Relaxation of a shock in a biased exclusion process with up to 2 particles a site

A particle hops from a site with a to a neighbour with b at rate u(a)v(b) times 2/3 to the right and 1/3 to the left, where u(1…2) = 2, 1 and v(0…1) = 1, 3. Detailed balance makes minus the generator similar to a symmetric H = Σhᵢ on the infinite chain. Bound Δ, the infimum of its positive spectrum over finite changes to the empty chain, the full chain and the kink that is empty on the left and full on the right.

All bounds are rounded outwards (lower ones down, upper ones up). The percentage width comes from the printed bounds, as does the percentage after “more than”, which is rounded up.

By occupations, minus the generator has these nonzero blocks on one bond:
01 10: [[2,−2], [−4,4]]/3, eigenvalues 0, 2
02 11 20: [[1,−1,0], [−12,18,−6], [0,−2,2]]/3, characteristic polynomial x(9x² − 63x + 32), eigenvalues 0, (21 − √313)/6, (21 + √313)/6
12 21: [[1,−1], [−2,2]], eigenvalues 0, 3
The largest eigenvalue of any block is at most 13/2. The slowest blocks on two bonds are
002 011 020 101 110 200: [[1,−1,0,0,0,0], [−12,20,−6,−2,0,0], [0,−2,3,0,−1,0], [0,−4,0,6,−2,0], [0,0,−12,−4,22,−6], [0,0,0,0,−2,2]]/3, characteristic polynomial x(81x⁵ − 1458x⁴ + 8343x³ − 16254x² + 11096x − 2240), eigenvalues 0, 0.355, 0.761, 1.81, 7.08, …
012 021 102 111 120 201 210: [[5,−3,−2,0,0,0,0], [−6,7,0,−1,0,0,0], [−4,0,5,−1,0,0,0], [0,−12,−12,36,−6,−6,0], [0,0,0,−2,5,0,−3], [0,0,0,−2,0,4,−2], [0,0,0,0,−6,−4,10]]/3, eigenvalues 0, 0.391, 1.45, 1.85, 3.49, …
022 112 121 202 211 220: [[1,−1,0,0,0,0], [−12,21,−3,−6,0,0], [0,−6,9,0,−3,0], [0,−2,0,3,−1,0], [0,0,−6,−12,24,−6], [0,0,0,0,−2,2]]/3, characteristic polynomial x(27x⁵ − 540x⁴ + 3480x³ − 7872x² + 5861x − 1260), eigenvalues 0, 0.372, 0.762, 2.47, 7.52, …

Upper bounds. A lone particle or hole has the band w(1 − (2√2/3)cos k), with w = 2 or 3, so Δ ≤ 0.1144. A kink's sector has exactly one zero mode, so by min–max the second level of any truncation is at least Δ. The configurations …0022…, …001122…, …0010122…, …002022…, …0012122… give [[1,−1,0,0,0], [−12,23,−2,−6,−3], [0,−4,11,0,0], [0,−2,0,4,0], [0,−6,0,0,14]]/3, whose lowest level is about 0.103 and whose second is at most 1.15. A droplet, a few particles in the empty chain or holes in the full one, has no zero mode, so its first level counts. It is taken up to translation, at k = 0. Keeping more and more configurations:
sector of | configurations kept | Δ ≤ | seconds, including any abandoned larger truncations
…0022… | 5, 19, 147 | 1.15, 0.597, 0.276 | 0.7
…00122… | 6, 22, 164 | 1.54, 0.742, 0.345 | 0.7
…00200… | 3, 5, 9, 15, 31 | 0.221, 0.175, 0.157, 0.154, 0.154 | 0.04
…002100… | 8, 19, 53, 134, 526 | 0.515, 0.309, 0.244, 0.232, 0.231 | 1
…22022… | 3, 5, 9, 15, 31 | 0.273, 0.213, 0.192, 0.189, 0.189 | 0.06
…220122… | 8, 19, 53, 134, 526 | 0.601, 0.382, 0.306, 0.293, 0.292 | 1

Lower bounds. Let εₘ be the least nonzero level of m consecutive terms with open ends. Terms more than 1 apart commute, so their products are ≥ 0, and ‖h‖ ≤ 13/2. Squaring the block and adding its translates, as Knabe did, then gives Δ ≥ (mεₘ − 13/2)/(m − 1), which no length below makes positive. More flexibly, a semidefinite program makes Σᵢⱼhᵢhⱼ/(m − |i − j|) − γΣhᵢ/m + Y⊗1 − 1⊗Y ≥ 0 on the block, where Y acts on the excited states of m − 1 terms, within each class of strings that they connect. Over all translates Y cancels and only distant products are missing, so H² ≥ γH and Δ ≥ γ.
m | largest matrix | εₘ ≥ | particles in it | unknowns in Y | γ | seconds
2 | 7 | 0.3545 | 2 | 5 | fails (≈ −0.17) | 0.02
3 | 19 | 0.2642 | 4 | 57 | 0.0592 | 0.07
4 | 51 | 0.2140 | 4 | 513 | 0.0992 | 0.3
5 | 141 | 0.1869 | 4 | 4355 | 0.1085 | 20
6 | 393 | 0.1681 | 6 | – | not run | 0.3

What mattered at m = 4. Each version of that inequality is limited by a worst block state (uncertified), whose products at distance 0, 1, … add up to about the best γ, in units of its energy. With Y = 0 it has 16, 39, 34, 11% of its energy on successive terms, whereas Y forces equal shares.
version | % of its energy in the leading parts of h, by particles n on the bond | products by distance | γ
Y = 0 | n = 2: 63, n = 3: 37 | 1.641, −1.814, 0.001, ≈0 | none
no products beyond distance 1 | n = 2: 87, n = 3: 8, n = 1: 5 | 0.960, −0.987 | none
full | n = 2: 56, n = 1: 27, n = 3: 17 | 1.4835, −1.4066, 0.0213, 0.0010 | 0.0992

So 0.1085 ≤ Δ ≤ 0.1144, a width of 5.2% of the upper bound. No kink or droplet has a positive level more than 5.2% below the lower of the lone particle's and hole's bands.